The mixture A₃BC in a one-dimensional trap, with Gaussian forces

Three bosons A of mass 1, one particle B of mass 1 and one particle C of mass 1 move in ℝ, each with p²/2m + ½mx² (ħ = ω = 1). A pair at distance r has V = −exp(−r²/2.25) for AA, V = exp(−r²/2.25) for AB, V = −0.5 exp(−r²/2.25) for AC and V = −2 exp(−r²/2.25) for BC. E is the ground-state energy.

Bounds, including those on the pairs' levels, are rounded outwards (lower ones down, upper ones up). The gap and percentages come from the printed numbers.

The total mass is 3 + 1 + 1 = 5. Post's identity makes H − 1/2 a sum of pair terms ½wp² + ½kr² + V, with k = mm′/5 and w = (m + m′)²/(5mm′). Bazley's projection certifies their levels.
pair | number | k | w | √(wk) | first order | level ≥
AA | 3 | 1/5 | 4/5 | 0.4000 | 0.2000 − 0.7276 | −0.5840
AB | 3 | 1/5 | 4/5 | 0.4000 | 0.2000 + 0.7276 | 0.8050
AC | 3 | 1/5 | 4/5 | 0.4000 | 0.2000 − 0.3638 | −0.1804
BC | 1 | 1/5 | 4/5 | 0.4000 | 0.2000 − 1.4552 | −1.4296
So E ≥ 0.5 − 3 × 0.5840 + 3 × 0.8050 − 3 × 0.1804 − 1.4296 = −0.8078.

The internal kinetic energy of A₃ can be reshared, since any normalized mix of pᵢ − P/N, pⱼ − P′/N′ and two species' relative momentum is conjugate to r, with P and P′ their total momenta. A share s from N bosons of total mass M gives like pairs w = 4s/M, and n unlike pairs √w = Σ√(s(N − 1)²/Mn) + √((M + M′)²/5MM′n). A gives 0.783 (was 3/5) to AA, 0.048 (was 1/5) to AB and 0.169 (was 1/5) to AC (0.34 s to optimize).
pair | w, rounded down | √(wk) | first order | level ≥
AA | 0.783 × 4/3 ≥ 1.0440 | 0.4569 | 0.2285 − 0.7044 | −0.5321
AB | [√(0.048 × 4/9) + √(16/45)]² ≥ 0.55107 | 0.3320 | 0.1660 + 0.7586 | 0.7805
AC | [√(0.169 × 4/9) + √(16/45)]² ≥ 0.75750 | 0.3892 | 0.1946 − 0.3661 | −0.1882
BC | 4/5 ≥ 0.80000 | 0.4000 | 0.2000 − 1.4552 | −1.4296
Now E ≥ 0.5 − 3 × 0.5321 + 3 × 0.7805 − 3 × 0.1882 − 1.4296 = −0.7490.

From above take exp(−½Σar²), with a = 0.39 for AA, 0.053 for AB, 0.26 for AC and 0.53 for BC. A pair has ⟨r²⟩ = (1/2)R and ⟨exp(−r²/2.25)⟩ = (1 + R/2.25)^(−1/2), where R is its resistance in a network of conductances a. Modes within A have stiffness 3 × 0.39 + 1 × 0.053 + 1 × 0.26 = 1.483. Energies are rounded up.
pair | R | (1/4)a(1/m + 1/m′) | (1/4)kR | ⟨V⟩ | all such pairs
AA | 2/1.483 ≈ 1.3486 | 0.1950 | 0.0675 | −0.7907 | −1.5846
AB | (2/3)/1.483 + 1/0.4746 ≈ 2.557 | 0.0265 | 0.1279 | 0.6842 | 2.5158
AC | (2/3)/1.483 + 1/0.9023 ≈ 1.558 | 0.1300 | 0.0779 | −0.3843 | −0.5292
BC | 1/0.66208 ≈ 1.5104 | 0.2650 | 0.0756 | −1.5470 | −1.2064
With the centre of mass, E ≤ −0.3044.

So −0.7490 ≤ E ≤ −0.3044. The gap 0.4446 is 6.2% of the trial state's Σ|⟨V⟩| = 7.12, and resharing closed 12% of Post's. Gaussians of the unrounded widths overshoot the reshared levels by totals of 0.0073 for AA, 0.2565 for AB, 0.0101 for AC and 0.0906 for BC, leaving 0.0801 for the trial state's extra kinetic energy and rounding. Attraction wins, as E is below the free 2.5. Without the trap this state has internal energy −1.699 or less, so some of the atoms bind by themselves.

Changing only AB gives:
V for AB | A's share to AB | Post | reshared | upper
−exp(−r²/2.25) | 0.22 | −4.975 | −4.968 | −4.930
0.5 exp(−r²/2.25) | 0.029 | −1.607 | −1.536 | −1.376
2 exp(−r²/2.25) | 0.17 | 0.060 | 0.068 | 1.572